A Delsarte–Yudin test of the roots of D₅ as a ground state of 1/(r² + 1)² on S⁴

N = 40 classical particles lie on the unit sphere in ℝ⁵, and r is the chord between two. The energy E sums 1/(r² + 1)² over all 780 pairs, and E₀ is its minimum. The candidate is the vectors in ℝ⁵ with 2 entries ±1 and any others 0, normalized.

Bounds are rounded outwards (lower ones down, upper ones up). Unlike other decimals, differences from a bound (also as percentages) use its printed value.

A vector that shares j nonzero positions with a given one, i of them with the opposite sign, can be chosen in C(2, j) C(j, i) C(3, 2 − j) 2^(2 − j) ways, and the inner product is (j − 2i)/2.

With t = x·y = 1 − r²/2, a pair has f(t) = 1/(3 − 2t)². The zonal polynomials of S⁴ are P₁ = t, P₂ = (5t² − 1)/4, P₃ = (7t³ − 3t)/4, P₄ = (21t⁴ − 14t² + 1)/8, P₅ = (33t⁵ − 30t³ + 5t)/8, P₆ = (429t⁶ − 495t⁴ + 135t² − 5)/64, … Decimals are calculated from unrounded values, and then rounded.
t | partners n | f | P₂ | P₃ | P₄ | P₅
−1 | 1 | 1/25 | 1 | −1 | 1 | −1
−1/2 | 12 | 1/16 | 1/16 | 5/32 | −19/128 | 7/256
0 | 14 | 1/9 | −1/4 | 0 | 1/8 | 0
1/2 | 12 | 1/4 | 1/16 | −5/32 | −19/128 | −7/256
So E/N = ½ Σ n f = 4811/1800. The candidate's structure factors S_k = 1 + Σ n P_k are S₁ = 0, S₂ = 0, S₃ = 0, S₄ = 3/16, S₅ = 0, S₆ = 1331/512, so it's a 3-design. Any configuration's S_k are sums of squares, and for h = Σ c_k P_k,
2E/N = 40c₀ − h(1) + Σ n (f − h) + Σ_(k≥1) c_k S_k.
A bound needs h ≤ f and c₁, c₂, … ≥ 0.

Interpolating f at its own −1, −1/2, −1/2, 0, 0, 1/2, 1/2 gives Newton coefficients 1/25, 9/200, 7/200, 31/900, 41/1350, 28/675, 71/1350, and h = 24881/162000 + (2099/9072) P₁ + (90481/445500) P₂ + (125/924) P₃ + (1877/26325) P₄ + (26/891) P₅ + (2272/289575) P₆. It proves E₀/N ≥ 2.65589, and misses the candidate by (c₄S₄ + c₆S₆)/2 ≈ 0.0169.

In an ideal 5-design, the 39 partners would have Σt = −1, Σt² = 7, Σt³ = −1, Σt⁴ = 17/7, Σt⁵ = −1. Gauss quadrature puts them at the roots of 14t³ + 7t² − 4t − 1, that is at −0.7534, −0.2063, 0.4597, with weights 5.36, 18.66, 14.98. Let h touch f nearby. The divided differences of f at −3/4, −3/4, −1/5, −1/5, 3/7, 3/7 are
order 0: 4/81, 4/81, 25/289, 25/289, 49/225, 49/225
order 1: 32/729, 1580/23409, 500/4913, 2716/13005, 1372/3375
order 2: 9040/210681, 24800/397953, 7532/44217, 61348/195075
order 3: 0.03529172, 0.09165571, 152096/663255
order 4: 0.047824, 0.116804
order 5: 0.05852846
Newton's products expand as
t + 3/4 = 3/4 + P₁
(t + 3/4)² = 61/80 + (3/2) P₁ + (4/5) P₂
(t + 3/4)²(t + 1/5) = 181/400 + (723/560) P₁ + (34/25) P₂ + (4/7) P₃
(t + 3/4)²(t + 1/5)² = 2441/7000 + (1539/1400) P₁ + (2243/1500) P₂ + (38/35) P₃ + (8/21) P₄
(t + 3/4)²(t + 1/5)²(t − 3/7) = 69/980 + (4481/14700) P₁ + (1261/2100) P₂ + (39957/53900) P₃ + (412/735) P₄ + (8/33) P₅
So h = 0.1517895 + 0.224236 P₁ + 0.1889813 P₂ + 0.115478 P₃ + 0.05102645 P₄ + 0.01418872 P₅. The slack f − h = (3136/161170965)(t + 3/4)²(t + 1/5)²(t − 3/7)²(5277 − 3008t)/(3/2 − t)² is nonnegative on [−1, 1). Hence E₀/N ≥ (40c₀ − h(1))/2 ≈ (40 × 0.1517895 − 0.7457)/2, and
2.66294 ≤ E₀/N ≤ 2.67278.

These bounds differ by 0.00984, which is 2.8% of the 0.356 saved over random positions. Of the slack, 10.7% comes from t = −1, 9.8% from t = −1/2, 13.4% from t = 0, 17.5% from t = 1/2 and 48.6% from S₄. The candidate is not a ground state: numerical descent reaches a verified E/N ≤ 2.66671, which is below the candidate's E/N by 0.00607, or 62% of the gap. So 2.66294 ≤ E₀/N ≤ 2.66671.

Lower degrees give 2.09 (degree 1, contacts at −0.026), 2.40 (degree 2, contacts at −1, 0.158), 2.612 (degree 3, contacts at −0.483, 0.365) and 2.652 (degree 4, contacts at −1, −0.333, 0.429).